Closed-form bounds for a C₂₀H₁₄ non-Kekulé diradical with four hexagons in the Hubbard model

The molecule is C₂₀H₁₄, with the SMILES [CH2]C=C1C=CC2=CC3=CC=CC4=CC=CC(=C43)C2=C1[CH2]. Its 20 carbons, numbered in that order, have one π orbital each, and the 23 bonds are 1–2–…–17, 18–19–20, 3–19, 6–18, 8–17, 12–17 and 16–18. The Hamiltonian is H = −t Σ hᵢⱼ + U Σ nᵢ↑nᵢ↓, where hᵢⱼ = Σσ (c†ᵢσ cⱼσ + h.c.) hops along a bond. Here t = 1 and U = 3, so energies are in units of t.

We bracket E₀, the lowest energy of this finite lattice model with 20 π electrons, from the bond graph and its spectrum. Working figures are rounded, while bounds come from interval arithmetic.

Bounds are rounded outwards (lower ones down, upper ones up), and working figures to the nearest. Gaps and percentages come from the printed bounds.

The graph is bipartite, with the 11 atoms 1, 3, 5, 7, 9, 11, 13, 15, 17, 18 and 20 on one sublattice and nine on the other, so by Lieb's theorem the ground state has spin 1. Its adjacency matrix A has two zero eigenvalues, and the others are ±x, where y = x² solves y⁹ − 23y⁸ + 219y⁷ − 1132y⁶ + 3499y⁵ − 6706y⁴ + 7973y³ − 5678y² + 2203y − 356 = 0. So x = 2.54993, 2.19441, 1.76974, 1.69578, 1.35049, 1.21355, 1, 0.87119 and 0.78694. Dropping the repulsion gives E₀ ≥ −2Σx ≥ −26.865.

At half filling the repulsion equals 1.5Σ(nᵢ − 1)². Give each atom all of its repulsion and half of each hop. Its d neighbours act as one orbital with hopping √d/2, so that star's lowest energy is 0.75 − √(0.5625 + d). With two of degree 1, 10 of degree 2 and eight of degree 3, E₀ ≥ −2×0.5000 − 10×0.8508 − 8×1.1375 = −18.6080.

Langer and Mattis's bound splits H − 15 by spin, into two copies of Tσ + 0.75Σsᵢ(nᵢσ − ½), where Tσ is one spin's hopping and sᵢ = 2nᵢ,−σ − 1 = ±1 is conserved. With s the diagonal matrix of those signs, each is at least −½tr√(A² + 0.5625 − 0.75(As + sA)). Changing sign on one sublattice reverses only the last term, so by concavity it can be dropped:
E₀ ≥ 15 − tr√(A² + 0.5625) ≈ 15 − 2(2.6579 + 2.3190 + 1.9221 + 1.8542 + 1.5448 + 1.4266 + 1.2500 + 1.1496 + 1.0871) − 2×0.75 = −16.9226, and the certified bound is E₀ ≥ −16.923.

Counting closed walks avoids the eigenvalues. From tr A² = 46, Jensen's inequality gives E₀ ≥ 15 − 20√(23/10 + 0.5625) ≥ −18.838. The graph has 23 bonds, 34 two-bond paths, 51 three-bond paths, eight three-armed stars and four 6-cycles, so tr A⁴ = 2×23 + 4×34 = 182 and tr A⁶ = 2×23 + 12×34 + 6×51 + 12×8 + 12×4 = 904. The Gauss rule with these moments of y = x² has nodes at the roots of 127y² − 809y + 705, 1.0418 and 5.3282, with weights 14.1295 and 5.8705. It can only overestimate √(y + 0.5625), whose fourth derivative is negative, so E₀ ≥ −17.145, which recovers 88% of the 1.915 that Jensen lost.

For upper bounds, let the two spins fill the negative levels of −A with opposite staggered potentials ±Δ. At Δ = 0.9, with ω = √(x² + Δ²), each eigenvalue ±x contributes −x²/ω to the hopping energy and Δ/ω to the total staggered moment.

x | eigenvalues | ω | x²/ω | Δ/ω
2.54993 | 2 | 2.7041 | 2.4045 | 0.3328
2.19441 | 2 | 2.3718 | 2.0303 | 0.3795
1.76974 | 2 | 1.9854 | 1.5775 | 0.4533
1.69578 | 2 | 1.9198 | 1.4979 | 0.4688
1.35049 | 2 | 1.6229 | 1.1238 | 0.5546
1.21355 | 2 | 1.5109 | 0.9747 | 0.5957
1.00000 | 2 | 1.3454 | 0.7433 | 0.6689
0.87119 | 2 | 1.2526 | 0.6059 | 0.7185
0.78694 | 2 | 1.1955 | 0.5180 | 0.7528
0.00000 | 2 | 0.9000 | 0.0000 | 1.0000

The hopping energy is −22.9518, and the moment per atom is m = 0.59249. Each atom's double occupancy is (1 − mᵢ²)/4, and uneven moments only lower the total, so this spin-density wave's repulsion is at most 15(1 − m²) ≈ 9.7343, and E₀ ≤ −13.217. A self-consistent unrestricted determinant reaches −13.314, with |n↑ − n↓| = 0.81 (20), 0.77 (1), 0.63 (7), 0.62 (2), 0.61 (5), 0.60 (4, 9, 11, 13), 0.59 (15), 0.57 (10), 0.56 (14), 0.51 (3, 18), 0.50 (19), 0.47 (6, 16) and 0.46 (8, 12, 17) on the atoms in brackets.

A product of singlets puts the six-electron ground state on the hexagons {3, 4, 5, 6, 18, 19} and {8, 9, 10, 11, 12, 17} (at most −4.4333 each) and the two-electron one on 1–2, 13–14 and 15–16 (1.5 − √6.25 = −1.0000 each), and leaves one electron on each of atoms 7 and 20. The other eight bonds average to zero, so E₀ ≤ −11.866.

With the unrestricted determinant, −16.923 ≤ E₀ ≤ −13.314, a gap of 27% of that state's binding energy from separate atoms. Redoing the closed-form constructions at other U gives:

U | E₀ ≥ | ≤ spin-density wave | ≤ product of singlets | gap to the best of these
0.5 | −24.723 | −24.392 | −19.847 | 1.4%
1 | −22.795 | −21.938 | −17.886 | 3.9%
2 | −19.528 | −17.181 | −14.527 | 14%
4 | −14.836 | −10.509 | −9.822 | 41%
8 | −9.644 | −5.608 | −5.512 | 72%
16 | −5.441 | −2.856 | −2.859 | 90%